Moment bounds for ions of spin 1/2 and 1 joined by a ligand at 120°

The cluster has five orbitals and seven electrons, with model parameters in eV:
- ion A: orbital d₁ at ε = −4; U = 6
- ligand L: orbitals x and y at ε = −6; U = 3, J = 0.6
- ion B: orbitals d₁ and d₂ at ε = −8; U = 6, J = 1
Each atom has Σ εᵢnᵢ + U Σ nᵢ↑nᵢ↓, plus Kanamori's (U − 5J/2)nᵢnⱼ − 2J Sᵢ·Sⱼ + J(c†ᵢ↑c†ᵢ↓cⱼ↓cⱼ↑ + h.c.) for each pair of its orbitals. The hopping −t Σσ (c†ᵢσ cⱼσ + h.c.) has t = 0.69 for A(d₁)–L(x); t = −0.69 for B(d₁)–L(x); t = 0.4 for A(d₁)–L(y) and B(d₁)–L(y).

E(S) is this finite model's lowest energy with total spin S, measured from −29 eV, the rounded minimum without hopping. Do high-degree operators on single atoms or bilinears between atoms give the better lower bound?

Bounds are rounded outwards (lower ones down, upper ones up). Gaps and percentages come from the printed numbers, and those marked ≤ are rounded up.

Writing n(s) for n electrons with spin s, the interacting atoms have these lowest energies at and near their fillings:
- A: 0(0) at 0; 1(1/2) at −4; 2(0) at −2
- L: 2(0) at −9.6; 2(1) at −10.8; 3(1/2) at −12; 4(0) at −12
- B: 1(1/2) at −8; 2(0) at −11; 2(1) at −13; 3(1/2) at −11

Without hopping, a lowest state has 1(1/2) on A, 4(0) on L and 2(1) on B, at −4 − 12 − 13. With it, numerical eigenvectors give E(1/2) ≤ −0.55233 and E(3/2) ≤ −0.53750. For certified lower bounds we minimize ⟨H⟩ over symmetric moments that make ⟨X†Y⟩ positive semidefinite for X and Y in one list for the whole cluster, in a state annihilated by Σnᵢ − 7, by the total Sᶻ − S and S⁺, and by operators that lead to an impossible sector. The list always has 1, c, c† and the bilinears within each atom.

One route adds the bilinears between atoms, which gives the D, Q and G conditions. The other makes each interacting atom's density matrix positive, and adds the spin-½ parts of its cubic operators c†cc and quintic ones c†c†ccc, with adjoints, in which just one orbital, a hopping one, appears an odd number of times. For example, with L's orbitals numbered in order, the commutator of c₁↑ with that atom's energy is −6c₁↑ + 3n₁↓c₁↑ + 1.2n₂↑c₁↑ + 1.8n₂↓c₁↑ − 0.6S⁻₂c₁↓ + 0.6c†₁↓c₂↓c₂↑. Spin dressing adds Sᶻc↑ + S⁻c↓, with an ion's spin and another atom's hopping electron.

constraints | moments for each S | seconds | E(1/2) ≥ | E(3/2) ≥ | gap/|E(1/2)|
atomic density matrices | 127, 127 | 0.2 | −0.825 | −0.5462 | 49%
those + cubic | 277, 277 | 0.7 | −0.6021 | −0.53752 | 9.0%
those + cubic + quintic | 549, 549 | 2.0 | −0.5971 | −0.53751 | 8.1%
DQG | 273, 273 | 0.4 | −0.55238 | −0.53751 | ≤0.01%
DQG + atomic density matrices | 285, 285 | 1.0 | −0.55238 | −0.53751 | ≤0.01%
both routes | 645, 645 | 3.5 | −0.55235 | −0.53751 | ≤0.01%
both + spin dressing | 847, 847 | 10 | −0.55235 | −0.53751 | ≤0.01%

For the doublet, which hopping takes down to −0.552 eV, DQG ends within 0.05 meV, while the atomic route leaves 44.77 meV. The trial states put the quartet 14.83 meV above the doublet, and the table proves at least 14.82 meV. These are some uncertified optimal moments for S = 1/2, each rounded on its own, where a hop is Σσ (c†c + h.c.).

mean of | first row | with cubic | DQG | last row | trial state, symmetrized
electrons in A(d₁) | 1.003 | 1.057 | 1.102 | 1.102 | 1.102
electrons in L(x) | 1.676 | 1.806 | 1.840 | 1.840 | 1.840
electrons in L(y) | 1.966 | 1.936 | 1.955 | 1.955 | 1.955
electrons in B(d₁) | 1.000 | 1.067 | 1.103 | 1.103 | 1.103
electrons in B(d₂) | 1.354 | 1.133 | 1.000 | 1.000 | 1.000
spin squared on A | 0.747 | 0.706 | 0.673 | 0.673 | 0.673
spin squared on B | 1.556 | 1.745 | 1.870 | 1.870 | 1.870
hop A(d₁)–L(x) | 1.025 | 0.633 | 0.557 | 0.557 | 0.557
hop A(d₁)–L(y) | 0.161 | 0.339 | 0.269 | 0.269 | 0.269
hop L(x)–B(d₁) | −1.022 | −0.616 | −0.556 | −0.556 | −0.556
hop L(y)–B(d₁) | 0.159 | 0.329 | 0.268 | 0.268 | 0.268
spin product of A and B | −0.678 | −0.792 | −0.846 | −0.846 | −0.846

Scaling every hopping changes the comparison as follows, leaving out S = 3/2 (within 1 meV throughout).

S | factor | E(S) ≤ | with cubic | gap | DQG | gap
1/2 | 0.25 | −0.039305 | −0.03961 | 0.78% | −0.039306 | ≤0.01%
1/2 | 0.5 | −0.15234 | −0.1568 | 2.9% | −0.15235 | ≤0.01%
1/2 | 2 | −1.77090 | −2.020 | 14% | −1.77135 | 0.025%
1/2 | 4 | −5.1531 | −5.676 | 10% | −5.1544 | 0.025%